A particle in a wavy disc with the harmonics 1, 2 and 3

A hard wall follows (1.25ρ cos t, ρ sin t), with ρ = 1 + 0.3 cos t + 0.15 cos 2t − 0.05 cos 3t. Bound the lowest eigenvalue λ of the continuum −∇² inside.

Bounds, including those on the sums u and v, are rounded outwards (lower ones down, upper ones up). Percentages come from the printed bounds.

The area is 1.321875π, so Faber–Krahn gives λ ≥ 4.374. In polar coordinates, these two sums solve −∇²ψ = k²ψ exactly, for k = 2.13 and 2.24:

u = J₀(2.13r) + 0.79 J₁(2.13r) cos θ + 0.96 J₂(2.13r) cos 2θ − 0.08 J₃(2.13r) cos 3θ
v = J₀(2.24r) + 0.95 J₁(2.24r) cos θ + 0.94 J₂(2.24r) cos 2θ + 0.03 J₃(2.24r) cos 3θ

Along the part of the wall that symmetry doesn't repeat, with each term rounded to three decimals and left out if that gives zero:

t | r, θ | u on the wall | v on the wall
0° | 1.750, 0.0° | −0.401 + 0.034 + 0.406 − 0.033 = 0.006 | −0.401 − 0.033 + 0.360 + 0.013 = −0.061
15° | 1.709, 12.1° | −0.395 + 0.060 + 0.384 − 0.026 = 0.023 | −0.403 + 0.001 + 0.346 + 0.010 = −0.046
30° | 1.592, 24.8° | −0.363 + 0.131 + 0.293 − 0.008 = 0.053 | −0.388 + 0.095 + 0.274 + 0.003 = −0.016
45° | 1.412, 38.7° | −0.263 + 0.207 + 0.102 + 0.011 = 0.057 | −0.310 + 0.205 + 0.100 − 0.004 = −0.009
60° | 1.202, 54.2° | −0.077 + 0.223 − 0.137 + 0.017 = 0.026 | −0.139 + 0.247 − 0.139 − 0.007 = −0.038
75° | 1.001, 71.5° | 0.148 + 0.142 − 0.292 + 0.010 = 0.008 | 0.086 + 0.166 − 0.303 − 0.004 = −0.055
90° | 0.850, 90.0° | 0.334 − 0.296 = 0.038 | 0.279 − 0.311 = −0.032
105° | 0.771, 108.5° | 0.431 − 0.144 − 0.205 − 0.005 = 0.077 | 0.382 − 0.175 − 0.216 + 0.002 = −0.007
120° | 0.774, 125.8° | 0.427 − 0.265 − 0.081 − 0.006 = 0.075 | 0.378 − 0.322 − 0.086 + 0.003 = −0.027
135° | 0.852, 141.3° | 0.332 − 0.359 + 0.065 − 0.004 = 0.034 | 0.277 − 0.431 + 0.068 + 0.002 = −0.084
150° | 0.972, 155.2° | 0.183 − 0.410 + 0.229 + 0.003 = 0.005 | 0.123 − 0.482 + 0.238 − 0.001 = −0.122
165° | 1.081, 167.9° | 0.054 − 0.417 + 0.363 + 0.012 = 0.012 | −0.009 − 0.479 + 0.372 − 0.005 = −0.121
180° | 1.125, 180.0° | 0.004 − 0.412 + 0.413 + 0.016 = 0.021 | −0.058 − 0.467 + 0.422 − 0.007 = −0.110

A fine grid with a bound on the second derivative proves u ≥ 0.0047 and v ≤ −0.0065 on the whole wall. As v(0) = 1, a nodal domain of v lies inside, so λ ≤ 2.24² = 5.0176. If u were negative somewhere inside, that nodal domain would have the level 2.13², and so by Faber–Krahn an area of at least 1.274π. For r ≤ 0.25, |Jₘ(x)| ≤ (x/2)ᵐ/m! gives u ≥ J₀(0.5325) − 0.245 > 0. The remaining area 1.259375π is too small. So u is positive, and by Barta λ ≥ 2.13² = 4.5369. Linear programs for the coefficients, which must leave a margin for the gaps in the grid, give:

highest order | lower | upper | gap/upper | time
0 | 1.88 | none found | – | 0.2 s
1 | 2.67 | 8.01 | 67% | 0.4 s
2 | 4.54 | 4.98 | 8.8% | 0.5 s
4 | 4.68 | 4.86 | 3.7% | 0.7 s
7 | 4.739 | 4.802 | 1.3% | 0.9 s
11 | 4.759 | 4.782 | 0.48% | 1.3 s
17 | 4.760 | 4.781 | 0.44% | 1.9 s

The best lower bound, 4.760, beats Faber–Krahn by 8.8%.